A screened interlayer exciton

For layers 0.25 apart with screening length r₀ = 10, the attraction is modelled as v = ∫₀^∞ e^(−t) dt/√(r² + 0.0625 + 100t²). In excitonic units the relative motion in the continuum plane has H = −½∇² + V, with V = −v. Enclose E, the second level with angular momentum m = 2.

Bounds are rounded outwards (lower ones down, upper ones up), and coefficients so as to lower each tangent and raise the parabola. Gaps and percentages come from the printed numbers.

On radial functions, with measure r dr, H = −½(d²/dr² + (1/r)d/dr) + 2/r² + V. Near 0, v ≈ 0.3829, and far out v ≈ 1/r − (3201/32)/r³. Since V ≥ −1/r, the Coulomb level with one node, n = 7/2, gives E ≥ −1²/(2·3.5²) = −2/49. V is convex in 1/r, so it lies above its tangent at r = 17, −0.00963 − 0.6924/r. Hence E ≥ −0.00963 − 0.6924²/(2·3.5²) ≥ −0.0292. V is concave in r², so it lies below the parabola −0.04487 + 0.0000154r² that touches at r = 30. Its frequency is ω = √0.0000308, so E ≤ −0.04487 + 5ω ≤ −0.01712.

Some values, each from the unrounded v:
r | r·v | V | tangent | parabola
0.7 | 0.195 | −0.278 | −0.999 | −0.0449
2 | 0.378 | −0.189 | −0.356 | −0.0448
6 | 0.636 | −0.106 | −0.125 | −0.0443
10 | 0.754 | −0.0754 | −0.0789 | −0.0433
20 | 0.881 | −0.0441 | −0.0443 | −0.0387
40 | 0.955 | −0.0239 | −0.0269 | −0.0202
60 | 0.977 | −0.0163 | −0.0212 | 0.0106
100 | 0.991 | −0.00991 | −0.0166 | 0.109

Temple's E ≥ ⟨H⟩ − variance/(ρ − ⟨H⟩) needs a floor ρ under all but two levels of m = 2. The tangent at r = 26, with n = 9/2, gives −0.00442 − 0.8004²/(2·4.5²) ≥ −0.02024. That is used as ρ.

Lehmann's and Ritz's bounds from r² (1 + αr)exp(−αr), with a geometric sequence of α chosen afresh in each row. The moments (uncertified) are Ritz's, and the variance is that of the mixture with the highest Temple bound. Gaps are relative to the binding at the best upper bound.
functions | first α | ratio | ⟨r⟩ | ⟨v⟩ | variance | lower | upper | gap/binding | seconds, given the α
2 | 0.2 | 1.2 | 25.7 | 0.0421 | 1.8e-7 | −0.025828 | −0.025795 | 0.0013 | 0.01
3 | 0.2 | 1.3 | 25.1 | 0.0430 | 1.2e-7 | −0.025832 | −0.025810 | 8.5e-4 | 0.01
4 | 0.2 | 1.3 | 25.1 | 0.0430 | 3.3e-8 | −0.0258152 | −0.0258104 | 1.9e-4 | 0.01
6 | 0.2 | 1.2 | 25.0 | 0.0431 | 1.4e-8 | −0.0258138 | −0.0258119 | 7.4e-5 | 0.02
9 | 0.09 | 1.3 | 25.0 | 0.0431 | 3.2e-10 | −0.025812256 | −0.025812199 | 2.2e-6 | 0.03
13 | 0.09 | 1.3 | 25.0 | 0.0431 | 1.2e-11 | −0.0258122021 | −0.0258121999 | 8.5e-8 | 0.03

So −0.0258122021 ≤ E ≤ −0.0258121999. Half of the variance comes from r < 33 with two functions, and from r < 77 with 13. Relative to the binding energy, the earlier lower bounds fall short of the best upper one by 58% (Coulomb) and 13% (tangent).

Some low levels:
m, level | tangent | parabola | lower | upper
0, 1 | −0.1596 | −0.1035 | −0.130739 | −0.130736
1, 1 | −0.0749 | −0.0568 | −0.068508 | −0.068507
0, 2 | −0.0749 | −0.0356 | −0.054554 | −0.054551
2, 1 | −0.04462 | −0.0356 | −0.042221 | −0.042220
1, 2 | −0.04462 | −0.0241 | −0.036977 | −0.036975
0, 3 | −0.04462 | −0.01712 | −0.031119 | −0.031116
So 2p lies at least 0.0139 below 2s, with which 1/r makes it degenerate. The first two s levels' upper bounds give binding energies in the ratio 2.4, against 9 for 1/r.